A dilute two-dimensional Bose gas with a hard core and three repulsive steps

Spinless bosons fill the plane, with ħ = mass = 1 and a pair potential v(r) that is infinite for r < 0.2, 36 up to r = 0.3, 16 up to r = 0.7, 1 up to r = 1 and 0 beyond. We bound the ground-state energy per particle, e, in the thermodynamic limit, at the densities n = 0.00001, n = 2×10⁻¹⁰, n = 10⁻¹⁴ and n = 2×10⁻³².

Bounds on e are rounded outwards (lower ones down, upper ones up), and the gaps between them come from the printed numbers. Each k² is rounded down.

Solve ∇²f = vf outwards, with I₀(κr) and K₀(κr), κ = √v: κ = 6 gives f′/f = 9.399 at r = 0.3, κ = 4 gives f′/f = 3.359 at r = 0.7 and κ = 1 gives f′/f = 1.4435 at r = 1. Matching ln(r/a) gives the scattering length a = exp(−1/1.4435) = 0.5002. Energies marked * are in units of the dilute limit, 2πn/|ln na²|.

Dyson's lemma. If −∇²f + vf = k²f has f > 0 and f′ ≥ 0 up to R, then integrating along rays in the other particles' Voronoi cells gives H ≥ k²X/2, where X counts the particles with a neighbour within R. The others form a packing, so their share is at most 2/(√3 nR²) (Thue), and e ≥ k²(1 − share)/2.

From above, take such an f with f′(b) just above 0, scaled to 1 from b on. Its product over pairs has e = (n/2)∫g(v − ½∇²ln f) (Jackson–Feenberg). The bracket is nonnegative, and as f ≤ 1 the pair distribution obeys g ≤ f²/(1 − h)², with h = n∫(1 − f²). So e ≤ e₂/(1 − h)², where e₂ = (n/2)∫(f′² + vf²).

Quantity | n = 0.00001 | n = 2×10⁻¹⁰ | n = 10⁻¹⁴ | n = 2×10⁻³²
na² | 2.50×10⁻⁶ | 5.00×10⁻¹¹ | 2.50×10⁻¹⁵ | 5.00×10⁻³³
R | 470 | 110000 | 1.5×10⁷ | 1.1×10¹⁶
k² | 0.00000147 | 1.42×10⁻¹¹ | 5.39×10⁻¹⁶ | 4.48×10⁻³⁴
packed share | 0.5227 | 0.477 | 0.513 | 0.477
e* ≥ | 0.0720 | 0.0700 | 0.0702 | 0.0693
b | 150 | 30000 | 4×10⁶ | 3×10¹⁵
h | 0.06421 | 0.02628 | 0.01606 | 0.00784
e₂* | 1.17660 | 1.10149 | 1.07387 | 1.0306
e* ≤ | 1.3437 | 1.1618 | 1.1093 | 1.0470

Cells (Lieb–Yngvason). In Neumann cells of side ℓ, keep a share η of the kinetic energy, with gap Δ = ηπ²/(2ℓ²), and turn the rest into UX, with U = (1 − η)k²/2. In the constant state |0⟩ of p particles, let q be the chance that a pair is within R, and q₀ ≤ 1 its value without walls. Then ⟨X⟩ ≥ x = p(q/q₀)(1 − (1 − q₀)^(p−1)), and counting pairs gives ⟨X²⟩/⟨X⟩ ≤ w = min(p, p(p − 1)q[2 + (p − 2)(4q₀ + (p − 3)q)]/x). Since X ≥ X|0⟩⟨0|X/⟨X⟩, the cell's energy Eₚ is at least the smaller root of E² − (Δ + Uw)E + ΔUx, and E₁ = 0. If Eₚ ≥ μp − c up to a p at which Eₚ ≥ μp, superadditivity extends that to all p, and e ≥ μ − c/(nℓ²). The tables show a few p, and their x, w and Eₚ* use unrounded inputs.

n = 0.00001: ℓ = 440, R = 140, k² = 0.0000207 and η = 0.6 give Δ* = 3.14, U* = 0.850 and q = 0.2373. Take μ* = 0.2546.
p | 2 | 3 | 5
x | 0.4746 | 1.197 | 2.923
w | 2.000 | 3.000 | 5.000
Eₚ* | 0.2776 | 0.6317 | 1.276
Eₚ* − μ*p | −0.2316 | −0.1321 | 0.003
The worst of all p ≤ 5 is p = 1, so e* ≥ 0.2546 − 0.2546/1.936, which certifies 0.123.

n = 2×10⁻¹⁰: ℓ = 99000, R = 31000, k² = 2.02×10⁻¹⁰ and η = 0.48 give Δ* = 4.56, U* = 0.991 and q = 0.2310. Take μ* = 0.3341.
p | 2 | 4 | 6
x | 0.4619 | 2.006 | 3.785
w | 2.000 | 4.000 | 6.000
Eₚ* | 0.3365 | 1.245 | 2.015
Eₚ* − μ*p | −0.3317 | −0.0914 | 0.0104
The worst of all p ≤ 6 is p = 1, so e* ≥ 0.3341 − 0.3341/1.9602, which certifies 0.163.

n = 10⁻¹⁴: ℓ = 1.5×10⁷, R = 4.8×10⁶, k² = 5.66×10⁻¹⁵ and η = 0.39 give Δ* = 4.58, U* = 0.924 and q = 0.2396. Take μ* = 0.3312.
p | 2 | 4 | 6
x | 0.4791 | 2.049 | 3.826
w | 2.000 | 4.000 | 6.000
Eₚ* | 0.3325 | 1.230 | 1.990
Eₚ* − μ*p | −0.3299 | −0.0948 | 0.0028
The worst of all p ≤ 6 is p = 1, so e* ≥ 0.3312 − 0.3312/2.25, which certifies 0.184.

n = 2×10⁻³²: ℓ = 10¹⁶, R = 3.4×10¹⁵, k² = 4.84×10⁻³³ and η = 0.24 give Δ* = 7.01, U* = 1.09 and q = 0.2650. Take μ* = 0.4628.
p | 2 | 4 | 6
x | 0.5301 | 2.165 | 3.920
w | 2.000 | 4.000 | 6.000
Eₚ* | 0.4637 | 1.712 | 2.780
Eₚ* − μ*p | −0.4619 | −0.1392 | 0.0032
The worst of all p ≤ 6 is p = 1, so e* ≥ 0.4628 − 0.4628/2, which certifies 0.231.

Result | n = 0.00001 | n = 2×10⁻¹⁰ | n = 10⁻¹⁴ | n = 2×10⁻³²
e* ≥, cells reoptimized for Temple's Ux(Δ − Uw)/(Δ − Ux) | 0.0855 | 0.127 | 0.151 | 0.210
best gap/upper bound | 91% | 86% | 83% | 78%